Anharmonic zero-point energy of singlet FPbCl

In dimensionless normal coordinates q ∈ ℝ³, without rotational and Coriolis terms, model singlet FPbCl by H = Σωᵢ(pᵢ² + qᵢ²)/2 + V₃ + V₄ + 0.004Σqᵢ⁶, with pᵢ = −i∂ᵢ. In cm⁻¹, ω₁ = 519 (Pb–F stretch), ω₂ = 307 (Pb–Cl stretch) and ω₃ = 125 (bend), and

V₃ = −26q₁³ + 4.7q₁²q₂ − 4.6q₁q₂q₃ + 17q₁q₃² − 12q₂³ − 2.3q₃³,
V₄ = 1.7q₁⁴ − 0.041q₁²q₂² − 3.7q₁²q₃² + 0.62q₂⁴ − 0.27q₂²q₃² + 0.87q₃⁴.

These are the leading terms, rounded, of a fit to B3LYP/def2-TZVPP gradients, and the sextic wall is added by hand. Bound the lowest eigenvalue E. All claims are about this model, not about experiment.

Bounds, including any figure marked "at least", are rounded outwards (lower ones down, upper ones up), and the threshold for t is rounded up. Widths and percentages come from the printed numbers.

The wall is needed. Without it, the potential along q = t(1, 0, 1) is 322t² − 11.3t³ − 1.13t⁴, negative beyond t = 12.7, so a wave packet moved out there has arbitrarily low energy.

The harmonic ground state has energy 475.5, plus ¾(1.7 + 0.62 + 0.87) + ¼(−0.041 − 3.7 − 0.27) = 1.38975 from V₄ and 0.0225 from the wall. So E ≤ 476.91225. At second order, V₃'s mean slopes lower this by 30.5²/1038 + 15.65²/614 + 3.45²/250 = 1.343, and its three-quantum states by 0.554 (0.326 from q₁³). The result, 475.015, is no bound.

For polynomials Wᵢ(q), ‖(∂ᵢ + Wᵢ)ψ‖² ≥ 0 says that pᵢ² ≥ ∂ᵢWᵢ − Wᵢ². So E ≥ L if the potential plus Σωᵢ(∂ᵢWᵢ − Wᵢ²)/2 − L is a sum of squares. A semidefinite program finds W and a Gram matrix of size 20, which are then made exact and checked. The slack is the distance from L to the best upper bound, 475.037, relative to the 1.88 by which the harmonic state lies above that.

terms in Wᵢ | coefficients | L | slack | time
linear | 12 | 362.2 | 6000% | 200 ms
linear, and qᵢ², qᵢ³ | 18 | 455.0 | 1070% | 100 ms
any quadratic (without qᵢ³) | 30 | 446.2 | 1530% | 200 ms
cubic in qᵢ and one other mode | 48 | 473.4 | 87% | 200 ms
any cubic | 60 | 474.92 | 6.2% | 200 ms

Ritz's method gives E ≤ 475.579 with up to 2 quanta (10 states), 475.038 with up to 4 quanta (35 states) and 475.037 with up to 6 quanta (84 states). Up to 14 quanta change none of these digits.

The last certificate's largest terms are

W₁ ≈ 0.9996q₁ − 0.0498q₁² − 0.0448 + 0.0221q₃² + 0.0052q₁q₂
W₂ ≈ 1.0001q₂ − 0.0389q₂² − 0.0346 + 0.0066q₁² − 0.0053q₁q₃
W₃ ≈ 1.0048q₃ + 0.0432q₁q₃ − 0.0205 − 0.0179q₃² − 0.0113q₁²q₃

To first order, −26q₁³ calls for 3·(−26)/1557 = −0.050 as the coefficient of q₁² in W₁; the optimum has −0.050. The dual program is a relaxation: it minimizes the energy over moments of q that obey just these inequalities. The next table gives the fall in L when one Wᵢ alone is kept linear, and uncertified moments for linear W / cubic W / the best Ritz state.

mode | loss | ⟨q⟩ | ⟨q²⟩ | ⟨q⁴⟩
1 (519) | 54 | 0.026 / 0.059 / 0.059 | 0.703 / 0.508 / 0.507 | 76.23 / 0.62 / 0.78
2 (307) | 24 | 0.020 / 0.051 / 0.051 | 0.599 / 0.504 / 0.504 | 25.12 / 0.73 / 0.77
3 (125) | 1.3 | 0.007 / 0.027 / 0.027 | 0.635 / 0.497 / 0.497 | 50.41 / 0.73 / 0.74

Of the first row's slack, the second row (one-mode terms) removes 82%, and the fourth (those and pairs of modes) 98.5%. For this model of singlet FPbCl, 474.92 ≤ E ≤ 475.037, a width of 0.025% of E. The harmonic value 475.5 is too high by at least 0.46, and the second-order one is not excluded. With the wall raised from 0.004, the same methods give [475.009, 475.083] (width 0.074) at 0.012 and [475.12, 475.25] (width 0.13) at 0.04.

Gaps and ratios use the printed bounds unless stated. Intermediate decimals and uncertified values are each rounded from full precision. The final lower bound is the row 'any cubic', and needs its whole certificate, not just the terms printed.